Boundary terms in a cluster bound for the Hubbard model on the square-octagon lattice at n = 1/2

Spin-½ electrons move on an infinite two-dimensional lattice with sites A, B, C and D in each cell. Each cell's bonds, with the far end's cell offset in brackets, are of two types:
  α (in squares): A–B, A–D, B–C, C–D
  β (between squares): A–C(1,0), B–D(0,1)
Each site has three bonds.

  H = −Σ_bonds t T_ij + Σ_sites U d_i,

with T_ij = Σ_σ (c†_iσ c_jσ + h.c.), n_i = n_i↑ + n_i↓ and d_i = n_i↑ n_i↓. Here t = 1 and U = 10. There are n = 1/2 electrons per site, or 2 per cell, and e is the ground-state energy per site.

Take the cluster A00 B00 C00 D01, with sites numbered 1 to 4 in that order. Sites are named by position, so B10 is site B of cell (1,0). Which equalities between the means of equivalent operators raise its lower bound on e most, starting from equal weights?

Bounds are rounded outwards (lower ones down, upper ones up). Gaps and percentages come from the printed numbers.

Averaging a ground state over the lattice's symmetries keeps its energy and gives equivalent terms equal means. All sites are equivalent. So if a cluster operator h has the same total coefficient, for each type of term, as one cell of H − μ Σ n_i, then 4e − 2μ = ⟨h⟩, which is at least the lowest level λ of h over all sectors of particle number and Sᶻ. Each bound has its own best μ, and a cluster's means refer to a mixture of the lowest states of h with the right density. The cluster has the bonds α 12 23, β 24. Equal weights give
  h = −2(T_12 + T_23 + T_24) + 10(d_1 + d_2 + d_3 + d_4) − μ[(n_1 + n_2 + n_3 + n_4)],
and e ≥ −1.2975 at μ ≈ 0.00. The largest sector has 36 states. Some of the means that should agree are (uncertified)
  d_1 0.007, d_2 0.060, d_4 0.007;
  n_1 0.434, n_2 0.697, n_4 0.434.

Upper bounds come from trial states. Uncorrelated sites, filled at random so as to minimize just the on-site terms, have energy 0. A Hartree–Fock state in a doubled cell (local spins up to 0.23, hardly any net spin) gives e ≤ −0.7402. Separate strips holding 11/12 of the bonds, in matrix-product states of bond dimension 120, give e ≤ −0.8763. A gap is the distance from a lower bound to −0.8763, relative to the energy 0.8763 gained over the uncorrelated sites.

If operators F and G are equivalent in the lattice, a multiple of F − G may be added to h, and the best one forces ⟨F⟩ = ⟨G⟩. Below, operators are averaged over the permutations generated by (1 3). We write X_ij = Σ_σ (c†_iσ c_jσ + h.c.) n_i,−σ. For the four types of operator whose means disagree most, among simple ones on up to three orbitals, imposing just the most violated relation gives
  n_2 − n_1, with mean 0.263: e ≥ −1.2509;
  X_24 − X_42, with mean 0.203: e ≥ −1.2492;
  X_21 − X_12, with mean 0.203: e ≥ −1.2312;
  d_2 − d_4, with mean 0.053: e ≥ −1.2492.
Each step below makes such trials and keeps the best, reoptimizing all coefficients. An arrow is a translation, and ~ another symmetry.
step | F | G | their sites | ⟨F⟩, ⟨G⟩ before | both after | lower bound | its rise as a share of the starting gap
1 | X_21 | X_12 | B00 A00 ~ A00 B00 | 0.304, 0.101 | 0.176 | −1.2312 | 16%
2 | n_2 | n_4 | B00 ~ D01 | 0.603, 0.415 | 0.549 | −1.2164 | 3.5%
3 | n_2 | n_1 | B00 ~ A00 | 0.549, 0.451 | 0.500 | −1.2074 | 2.1%
4 | X_24 | X_42 | B00 D01 ~ D01 B00 | 0.138, 0.092 | 0.128 | −1.2026 | 1.1%

Steps 1 and 4 bring in operators that h did not contain. Rounded to three decimals, the final certificate, at μ = −0.002, adds to h
  1.672(X_21 − X_12) + 0.405(n_2 − n_4) + 0.81(n_2 − n_1) + 0.836(X_24 − X_42).
With 0, 1, 2, … electrons the lowest levels are about 0.00, −3.15, −4.806, −4.72, −3.36, 4.68, 13.46, 26.05, 40.02. The proved minimum gives e ≥ [−4.8063 − 0.002 × 2]/4 ≥ −1.2026.

Optimizing the weights of H's terms imposes 4 relations and gives −1.2026. Whole families add next to nothing to that. The trials were of X_ij and n_i d_j, alone and in combination.

The gap 0.3263 of the best bound splits among the terms of H by the difference of their uncertified means:
term | coefficient per site | mean in the bound | in the best trial state | part of the gap
d_i | 10 | 0.0130 | 0.0075 | −0.055
T_ij on α bonds | −1 | 0.8882 | 0.7766 | 0.112
T_ij on β bonds | −0.5 | 0.8882 | 0.3495 | 0.269

Result: −1.2026 ≤ e ≤ −0.8763, a gap of 37%. The lower bound comes from step 4, as worked above. The best mean-field energy found, −0.7402, is too high by 0.1361 to 0.4624.